The best order of 6 unequal ions in a linear harmonic trap

6 classical particles move on the x axis: 1 of kind A (charge q = 2, trap energy x²), 3 of kind B (charge q = 3, trap energy 1.5x²), 1 of kind C (charge q = 6, trap energy 3x²) and 1 of kind D (charge q = 9, trap energy 4.5x²). A pair at distance r adds qq′/r. Find the order in the ground state, and enclose its energy E₀.

Bounds, including the cost of other orders, are rounded outwards (lower ones down, upper ones up), and the closest rival's energy down and its slack up. Percentages come from the printed bounds.

Clusters first. Write each trap energy as kx²/2. The k total 26, so Lagrange's identity bounds the trap energy below by Σ_pairs kk′r²/52, and each pair can be minimized alone.
pair | number | energy | best r | minimum
AB | 3 | (3/26)r² + 6/r | 2.962 | 3.0380
AC | 1 | (3/13)r² + 12/r | 2.962 | 6.0760
AD | 1 | (9/26)r² + 18/r | 2.962 | 9.1139
BB | 3 | (9/52)r² + 9/r | 2.962 | 4.5570
BC | 3 | (9/26)r² + 18/r | 2.962 | 9.1139
BD | 3 | (27/52)r² + 27/r | 2.962 | 13.6709
CD | 1 | (27/26)r² + 54/r | 2.962 | 27.3418
So E₀ ≥ 133.67. The sum of a triple's three such pair energies has the minimum (certified as below) ABB 11.778 (×3), ACB 19.676 (×3), ADB 27.417 (×3), ADC 45.397 (×1), BBB 15.253 (×1), BCB 24.842 (×3), BDB 34.194 (×3), BDC 54.259 (×3). Each pair lies in 4 triples, and dividing the total by 4 gives E₀ ≥ 144.28. The 15 clusters of 4, divided by 6, give 154.01. The 6 clusters of 5, divided by 4, give 161.78.

In a fixed order each pair energy is convex in x′ − x, so it lies above its tangent at trial positions, a constant force qq′/r². The particles then decouple. With G the net force on one from the others, minimizing kx²/2 − Gx gives E ≥ E_trial − Σ (kx − G)²/(2k) for that whole order. Take ABCDBB at −3.77, −2.62, −1.22, 0.62, 2.23, 3.47. For each later particle, a row gives the distance, the pair energy and the force on that particle.
A₁ | 1.15, 5.2174, 4.537 | 2.55, 4.7059, 1.845 | 4.39, 4.1002, 0.934 | 6, 1, 0.167 | 7.24, 0.8287, 0.114
B₂ | 1.4, 12.8571, 9.184 | 3.24, 8.3333, 2.572 | 4.85, 1.8557, 0.383 | 6.09, 1.4778, 0.243
C₃ | 1.84, 29.3478, 15.95 | 3.45, 5.2174, 1.512 | 4.69, 3.838, 0.818
D₄ | 1.61, 16.7702, 10.416 | 2.85, 9.4737, 3.324
B₅ | 1.24, 7.2581, 5.853
particle | G | kx | slack
A₁ | −7.597 | −7.54 | 0.00081
B₂ | −7.845 | −7.86 | 3.8×10⁻⁵
C₃ | −7.251 | −7.32 | 0.00040
D₄ | 5.716 | 5.58 | 0.0010
B₅ | 6.625 | 6.69 | 0.00070
B₆ | 10.352 | 10.41 | 0.00056
The rows' pair energies sum to 15.8522 + 24.5239 + 38.4032 + 26.2439 + 7.2581, and the trap adds 56.2252. The minimum for ABCDBB is therefore in [168.5029, 168.5066].

trial for ABCDBB | lower | upper | gap/E₀
equal spacing 1.4 from −3.7, matched to the equilibrium | 139 | 173 | 20%
equilibrium rounded to 0.1 | 168.14 | 168.57 | 0.26%
equilibrium rounded to 0.01 | 168.5029 | 168.5066 | 0.0022%
equilibrium rounded to 0.001 | 168.5058214 | 168.5058305 | 5.4×10⁻⁶%
Measured from the final upper bound, the cluster bounds leave 21%, 14%, 8.6% and 4.0%.

The closest rival, ABDCBB, taken at −3.72, −2.54, −0.89, 0.94, 2.3, 3.52, has the unbalanced forces 0.051, −0.104, 0.009, 0.088, −0.012, −0.061, so it can't go below its energy less its slack, 168.661 − 0.004 = 168.657. Certifying all 60 orders (up to reflection) at their equilibria, in interval arithmetic, took 0.1 s. The table has the lowest 14 and the highest two.
rank | order | spacings | E, at least
1 | ABCDBB | 1.15, 1.40, 1.84, 1.60, 1.24 | 168.5058295
2 | ABDCBB | 1.17, 1.65, 1.83, 1.36, 1.22 | 168.661
3 | ABBDCB | 1.14, 1.09, 1.52, 1.88, 1.58 | 168.840
4 | BACDBB | 1.07, 1.24, 1.84, 1.60, 1.24 | 168.928
5 | BADCBB | 1.10, 1.48, 1.83, 1.36, 1.22 | 169.036
6 | ABDBCB | 1.17, 1.65, 1.49, 1.31, 1.56 | 169.204
7 | ACBDBB | 1.50, 1.33, 1.50, 1.60, 1.23 | 169.243
8 | ACDBBB | 1.52, 1.91, 1.50, 1.05, 1.20 | 169.260
9 | BABDCB | 1.05, 0.95, 1.51, 1.88, 1.58 | 169.327
10 | BBADCB | 1.20, 0.93, 1.36, 1.88, 1.58 | 169.424
11 | BBDACB | 1.23, 1.59, 1.35, 1.18, 1.56 | 169.480
12 | BADBCB | 1.10, 1.48, 1.49, 1.31, 1.56 | 169.58
13 | ABBCDB | 1.13, 1.07, 1.28, 1.83, 1.85 | 169.72
14 | ABCBDB | 1.15, 1.38, 1.27, 1.50, 1.84 | 169.83
59 | CBABBD | 1.33, 0.83, 0.80, 0.94, 1.50 | 176.83
60 | CBBABD | 1.34, 0.95, 0.80, 0.82, 1.49 | 176.85
The first equilibrium's energy is at most 168.5058296. So 168.5058295 ≤ E₀ ≤ 168.5058296, and the ground state is ABCDBB. Any inequivalent order costs at least 0.15 more, about 0.089% of E₀.